Certifying the spin gap of a C₇H₇ radical with one triangle in the Hubbard model

The molecule is C₇H₇, with the SMILES [CH2]C=C1C=C1C=C. Its seven carbons, numbered in that order, have one π orbital each, and the seven bonds are 1–2–…–7 and 3–5. The Hamiltonian is H = −t Σ hᵢⱼ + U Σ nᵢ↑nᵢ↓, where hᵢⱼ = Σσ (c†ᵢσ cⱼσ + h.c.) hops along a bond. Here t = 1 and U = 4, so energies are in units of t.

For seven π electrons in this finite lattice model, E(S) is the lowest energy with total spin S. Which spin lies lowest, and by how much?

Bounds are rounded outwards (lower ones down, upper ones up, after a tiny safety margin that can shift even round values). Gaps and percentages come from the rounded numbers.

The Hückel levels are −2.362, −1.247, −0.826, 0.445, 0.680, 1.508 and 1.802, so seven free electrons leave an open shell, with one in the orbital at 0.445. Atom by atom, the frontier orbital is (0.52, −0.23, −0.42, 0, 0.42, 0.23, −0.52) at 0.445. The odd ring on atoms 3, 4 and 5 puts the graph outside Lieb's theorem.

S | multiplets | free electrons | E(S) ≤ (numerical eigenvector)
1/2 | 784 | −8.43 | −3.708
3/2 | 392 | −6.92 | −3.109
5/2 | 48 | −4.16 | −1.875
7/2 | 1 | 0.00 | 0.001

The trial states suggest Δ = E(3/2) − E(1/2) ≈ 0.599, but a positive lower bound on Δ needs a lower bound on E(3/2) above −3.708. We minimize ⟨H⟩ over moments for which ⟨A†B⟩ is a positive semidefinite matrix, and verify the dual solution in interval arithmetic. The sector enters as ⟨A†Z⟩ = 0 for Z = Σnᵢ − 7 and the total Sᶻ − S and S⁺, which annihilate a multiplet's top state. Moments are averaged over the symmetry (1↔7, 2↔6, 3↔5). Rung 0 draws A and B from 1, cᵢσ, nᵢ, nᵢ↑nᵢ↓, cᵢ↑cᵢ↓ and the spins Sᵢ, and each later rung adds a family, all together with adjoints, spin-rotated images and i ↔ j.

rung | added | moments | seconds | E(1/2) ≥ | E(3/2) ≥ | Δ ≥ | Δ ≤
0 | – | 159 and 159 | 0.2 | −8.240 | −6.909 | −3.201 | 5.131
1 | nᵢ↓cᵢ↑ on the 7 atoms | 225 and 225 | 0.3 | −4.409 | −3.615 | 0.093 | 1.300
2 | Sᶻᵢcⱼ↑ + S⁻ᵢcⱼ↓ on the 7 bonds | 454 and 454 | 0.9 | −3.950 | −3.283 | 0.425 | 0.841
3 | Sᶻᵢcₖ↑ + S⁻ᵢcₖ↓ on the 6 pairs i, k two bonds apart | 776 and 776 | 3.1 | −3.848 | −3.244 | 0.464 | 0.739
4 | c†ⱼ↓cᵢ↑cᵢ↓ on the 7 bonds | 1177 and 1177 | 6.8 | −3.832 | −3.216 | 0.492 | 0.723
5 | c†ᵢσ cⱼσ′ and cᵢσ cⱼσ′ on the 7 bonds | 1398 and 1398 | 10 | −3.815 | −3.187 | 0.521 | 0.706
6 | nᵢcⱼ↑ on the 7 bonds | 1869 and 1869 | 21 | −3.783 | −3.164 | 0.544 | 0.674

Rung 1 is the first to prove Δ > 0, and the last bracket is 22% as wide as the expected gap. For the other spins, rung 1 without the condition on S⁺ gives E(S) ≥ −2.218 for all S ≥ 5/2. So the ground state is a doublet, and these bounds put every other spin at least 0.544 higher. Here the sectors are small enough for verified Cholesky factorizations of H − E. With the numerical eigenvectors they give −3.7084 ≤ E(1/2) ≤ −3.7083 and −3.1096 ≤ E(3/2) ≤ −3.1095, so 0.5987 ≤ Δ ≤ 0.5989. The differences of each rung's two lower bounds, 0.794, 0.667, 0.604, 0.616, 0.628 and 0.619 from rung 1 on, are only estimates. At rung 6, a rotation-invariant mixture with only ⟨S²⟩ ≥ 15/4 has 871 moments and gives E(3/2) ≥ −3.572, a loss of 0.408. Keeping Sᶻ = 3/2 but dropping the condition on S⁺ gives −3.164, with no loss at these digits.

Some uncertified moments at rung 6, beside the symmetry-averaged trial states', are:

moment | S = 1/2, optimum | S = 1/2, trial | S = 3/2, optimum | S = 3/2, trial
⟨Sᶻ₁⟩ | 0.176 | 0.204 | 0.386 | 0.400
⟨Sᶻ₂⟩ | −0.047 | −0.078 | 0.100 | 0.085
⟨Sᶻ₃⟩ | 0.131 | 0.178 | 0.085 | 0.078
⟨Sᶻ₄⟩ | −0.020 | −0.107 | 0.359 | 0.374
⟨h₁₂⟩ | 1.147 | 1.157 | 0.652 | 0.641
⟨h₂₃⟩ | 0.920 | 0.908 | 1.109 | 1.143
⟨h₃₄⟩ | 0.913 | 0.973 | 0.576 | 0.560
⟨h₃₅⟩ | 0.422 | 0.285 | 0.663 | 0.619
electrons per orbital at −0.826 | 1.609 | 1.610 | 1.111 | 1.093
electrons per orbital at 0.445 | 0.887 | 0.957 | 0.964 | 0.980
electrons per orbital at 0.680 | 0.466 | 0.401 | 0.940 | 0.948
electrons per orbital at 1.508 | 0.217 | 0.200 | 0.309 | 0.296
electrons per orbital at 1.802 | 0.235 | 0.257 | 0.215 | 0.224

For other values of U the first rungs give these lower bounds on Δ.

U | E(1/2) ≤ | E(3/2) ≤ | difference | rung 1 | rung 2 | rung 3 | rung 4 | rung 5 | rung 6
1 | −6.826 | −5.645 | 1.181 | 1.100 | 1.146 | 1.153 | 1.162 | 1.172 | 1.175
2 | −5.508 | −4.582 | 0.926 | 0.668 | 0.823 | 0.844 | 0.868 | 0.891 | 0.901
8 | −2.096 | −1.764 | 0.332 | −0.180 | 0.199 | 0.242 | 0.258 | 0.271 | 0.290
16 | −1.088 | −0.916 | 0.172 | −0.151 | 0.102 | 0.135 | 0.139 | 0.145 | 0.150